Sturmian bounds for LiH₁₂¹⁴⁺ as a capped hexagonal antiprism

Nuclei 1–6 (charge 1) are at height z = 0.24, 0.6 from the z axis, at azimuths 0°, 60°, …, 300°; nuclei 7–12 (charge 1) are at height z = −0.24, 0.6 from the z axis, at azimuths 30°, 90°, …, 330°; nucleus 13 (charge 3) is at (0,0,0.6). They are held fixed. An electron in ℝ³, at distances r₁, …, r₁₃ from them, has H = −½Δ − 1/r₁ − … − 1/r₁₂ − 3/r₁₃ in atomic units. We enclose its ground energy E.

Bounds are rounded outwards (lower ones down, upper ones up), and the ratios Mv/v up for E's lower bound and down for its upper one. Gaps and percentages of −E come from the printed bounds.

The point group C₆v makes the sites within {1–6} and {7–12} equivalent. The table gives the distances Rᵢⱼ, the potential of the other charges Zⱼ, and ⟨H⟩ (rounded up) in each nucleus's own 1s orbital. Distances, overlaps and matrices are shown rounded, but used unrounded.
site | to 1–6 | to 7–12 | to 13 | Σ Zⱼ/Rᵢⱼ | 1s energy
1 | 0.6 (×2), 1.04 (×2), 1.2 | 0.572 (×2), 0.975 (×2), 1.25 (×2) | 0.6997 | 17.5 | −11.3
7 | 0.572 (×2), 0.975 (×2), 1.25 (×2) | 0.6 (×2), 1.04 (×2), 1.2 | 1.03 | 16.1 | −11.0
13 | 0.6997 (×6) | 1.03 (×6) | – | 14.4 | −18.4
Site 13 gives E ≤ −18.4, and merging all 15 units of charge gives E ≥ −112.5.

In the inner product of −½Δ + k²/2, k/rᵢ = Σₙ Pᵢₙ/n, where Pᵢₙ projects on the n² Sturmians of shell n about site i (hydrogen orbitals, all with exponent k). So H ≥ −k²/2 exactly when K = Σ ZᵢPᵢₙ/n is at most k (Birman–Schwinger). Past shell N, replacing 1/n by 1/(N+1) raises K and gives a lower bound on E, while replacing it by 0 gives an upper bound. As Σₙ Pᵢₙ = 1, either leaves a finite matrix.

For N = 1, K ≤ 7.5 + ½Σ ZᵢPᵢ₁, and that sum's nonzero eigenvalues are those of Mᵢⱼ = S(Rᵢⱼ)Zⱼ, with the overlap S(R) = (1+kR)e^(−kR). For a positive v, the top one lies between the least and greatest (Mv)ᵢ/vᵢ (Collatz–Wielandt). At k = 9.1, S(0.572) = 0.034, S(0.6) = 0.027, S(0.6997) = 0.013, S(0.975) = 0.0014, S(1.03) = 0.00087, S(1.04) = 0.00082 and the rest are under 0.0005. Here are M, with its columns summed over equivalent sites, and a v:
M | 1–6 | 7–12 | 13 | v | Mv/v
1 | 1.057 | 0.071 | 0.038 | 1 | 1.167
7 | 0.071 | 1.057 | 0.003 | 1 | 1.131
13 | 0.076 | 0.005 | 3 | 1 | 3.082
So K ≤ 7.5 + 3.082/2 ≤ 9.1, and E ≥ −41.405.
For the upper bound, K ≥ Σ ZᵢPᵢ₁. At k = 3.9, S(0.572) = 0.347, S(0.6) = 0.322, S(0.6997) = 0.243, S(0.975) = 0.107, S(1.03) = 0.090, S(1.04) = 0.088, S(1.2) = 0.053 and S(1.25) = 0.044. Here are M, with its columns summed over equivalent sites, and a v:
M | 1–6 | 7–12 | 13 | v | Mv/v
1 | 1.872 | 0.998 | 0.730 | 3 | 3.997
7 | 0.998 | 1.872 | 0.269 | 2 | 4.175
13 | 1.461 | 0.538 | 3 | 6 | 3.909
So K reaches 3.909 ≥ 3.9, and E ≤ −7.605.

More shells, with k tuned, give these bounds in interval arithmetic. Only functions invariant under C₆v are needed, as the ground state is positive.
N | functions | tail 15/(N+1) | lower | upper | gap/(−E) | time
1 | 3 | 15/2 | −40.6 | −7.7 | 165% | 20 ms
2 | 11 | 5 | −25.0 | −12.8 | 61% | 20 ms
3 | 26 | 15/4 | −21.0 | −17.0 | 20% | 20 ms
4 | 50 | 3 | −20.3 | −19.2 | 5.5% | 20 ms
6 | 133 | 15/7 | −20.07 | −19.87 | 1.0% | 30 ms
8 | 279 | 5/3 | −20.023 | −19.941 | 0.41% | 80 ms
12 | 827 | 15/13 | −20.002 | −19.975 | 0.14% | 0.8 s
16 | 1833 | 15/17 | −19.997 | −19.984 | 0.065% | 3.8 s
From N = 8 to 16 the gap falls like N^−2.7. The upper bound passes site 13's −18.4 by N = 4. An uncertified Ritz calculation in 604 Gaussians gives −19.992.

A cut only misprices the weight beyond it. Here, uncertified, are the N = 16 trial state's weights ⟨Pᵢₙ⟩ in percent, the Gaussians' ⟨1/rᵢ⟩ = −∂E/∂Zᵢ, and the same derivative of the N = 2 lower bound.
site | n=1 | 2 | 3 | 4 | 5 | 6 | n>6 | ⟨1/rᵢ⟩ | at N=2
1 | 7.8 | 27.4 | 38.5 | 20.3 | 3.3 | 1.0 | 1.7 | 1.56 | 2.30
7 | 2.9 | 14.0 | 30.5 | 31.7 | 14.2 | 2.5 | 4.2 | 1.23 | 2.21
13 | 41.6 | 34.8 | 18.7 | 4.4 | 0.3 | 0.1 | 0.1 | 2.58 | 6.49
So ⟨−½Δ⟩ ≈ −19.99 + 6×1.56 + 6×1.23 + 3×2.58 ≈ 4.5. Cutting only some sites from 12 shells to 2 drops the lower bound from −20.01 to −22.12 for {7–12} (11% of −E), −20.81 for {1–6} (4.0%) and −20.07 for {13} (0.30%).

Multiplying every length by t, at N = 12, with the nuclear repulsion U ≥ 122.5/t:
t | E | gap/(−E) | E + U at least
0.25 | [−52.7447, −52.7376] | 0.013% | 437
0.5 | [−33.637, −33.625] | 0.036% | 211
0.75 | [−24.955, −24.937] | 0.072% | 138
1 | [−20.002, −19.975] | 0.14% | 102
1.25 | [−16.829, −16.785] | 0.26% | 81.1
1.5 | [−14.658, −14.585] | 0.50% | 67.0
2 | [−11.99, −11.81] | 1.5% | 49.2
E rises with t (Lieb–Simon), so each row's lower bound holds out to the next, starting from −112.5 at t = 0. That keeps E + U above Li²⁺'s −4.5 for all t ≤ 2.